Stability against breakup of α p̄ π⁻ π⁻

Four point charges move in continuous three-dimensional space, with H = Σ pᵢ²/2mᵢ + Σᵢ<ⱼ qᵢqⱼ/rᵢⱼ and ħ = 1. Particles 1 to 4 are α, p̄, π⁻, π⁻, with charges +2, −1, −1, −1 and masses 35.28, 8.88, 1.321, 1.321 in muon masses, so that energies are in muonic hartree. Only Coulomb forces act, and nothing decays. E is the bottom of the spectrum, at zero total momentum, with identical particles symmetric in space. Labels such as 12 name groups of particles. Is there a bound state, and by how much?

All bounds are rounded outwards (lower ones down, upper ones up). Percentages come from the printed numbers and, except the first trial function's, are rounded down.

By the HVZ theorem the continuum starts at the lowest breakup into two fragments. A trial energy proves binding only against lower bounds on those. A fragment with no attraction counts as 0, and a pair with attraction −g/r and ν = 1/mᵢ + 1/mⱼ has −g²/(2ν). Triples are bounded below by a verified local energy (Barta) or by their pairs. Upper bounds come from Gaussians or from their own breakups. Rounded outwards:
12 (α p̄): g = 2, ν = 1/35.28 + 1/8.88, energy [−14.1887, −14.1886]
13 (α π⁻), 14: g = 2, ν = 1/35.28 + 1/1.321, energy [−2.5467, −2.5466]
123 (α p̄ π⁻), 124: [−14.8783, −14.8490], at least 4.6% below its pair 12
134 (α π⁻ π⁻): [−3.7003, −3.6908], at least 44% below its pair 13

The breakups, up to symmetry, are:
fragments | their charges | energy
123 + 4 | 0, −1 | [−14.8783, −14.8490]
12 + 34 | +1, −2 | [−14.1887, −14.1886]
134 + 2 | 0, −1 | [−3.7003, −3.6908]
13 + 24 | +1, −2 | [−2.5467, −2.5466]
234 + 1 | −3, +2 | 0
The lowest is 123 + 4.

A first trial function is exp(−Σ aᵢⱼrᵢⱼ²), with a₁₂ = 57, a₁₃ = a₁₄ = 0.19 and the rest zero. Its kinetic energy is (3/2)Σaν ≈ (3/2)(57 × 0.1410 + 2 × 0.19 × 0.7853) ≈ 12.50. Each ⟨1/r⟩ is √(8/(πΩ)), where Ω is the pair's resistance in a network of conductances aᵢⱼ: Ω₁₂ = 0.01754, Ω₁₃ = Ω₁₄ = 5.263, Ω₂₃ = Ω₂₄ = 5.281, Ω₃₄ = 10.53. The potential energy is −2 × 12.05 − 4 × 0.6956 + 2 × 0.6944 + 0.4918 ≈ −25.00. The total, about −12.50, is 16% short of −14.8783.

Sums of such Gaussians, symmetrized and with every aᵢⱼ locally optimized as a random search adds terms, under a growing cap on their widths, give in ball arithmetic the upper bounds U. Margins are relative, and rounded down.
Gaussians | U | margin below −14.8783 | below −14.8490 (no proof) | seconds
1 | −12.61 | −15.3% | −15.1% | 0.05
3 | −14.67 | −1.41% | −1.21% | 0.2
8 | −14.83 | −0.325% | −0.128% | 0.5
20 | −14.8735 | −0.0323% | 0.164% | 1.7
60 | −14.8834 | 0.0342% | 0.231% | 4.5
200 | −14.8842 | 0.0396% | 0.237% | 19

U first passes −14.8783 with 60 Gaussians. The system is bound, by at least 0.00590. A separate splitting of H into triples gives E ≥ −14.965, so the binding energy is at most 0.116.

In the last trial state (⟨1/r⟩ is rounded so as to raise the energy, and ⟨r⟩ is uncertified):
pairs | qᵢqⱼ | ⟨1/r⟩ | ⟨r⟩ | ⟨r⟩ of the pair alone
12 | −2 | 14.166 | 0.106 | 0.106
13, 14 | −2 | 0.90658 | 2.08 | 0.589
23, 24 | +1 | 0.89233 | 2.09 | –
34 | +1 | 0.40704 | 3.39 | –

Suppose that only one level of the trial state's symmetry lay below ρ = −14.8783, which isn't proved. With the state's variance of 3.54 and ρ − U ≥ 0.00596, Temple's inequality would give E ≥ −14.884265 − 3.54/0.00596 ≥ −609, no better than −14.965. A further calculation, which weights the residual by the inverse kinetic energy (Lehmann and Goerisch), would give −14.9355. Without the hypothesis, this shows only that some level lies between that value and ρ.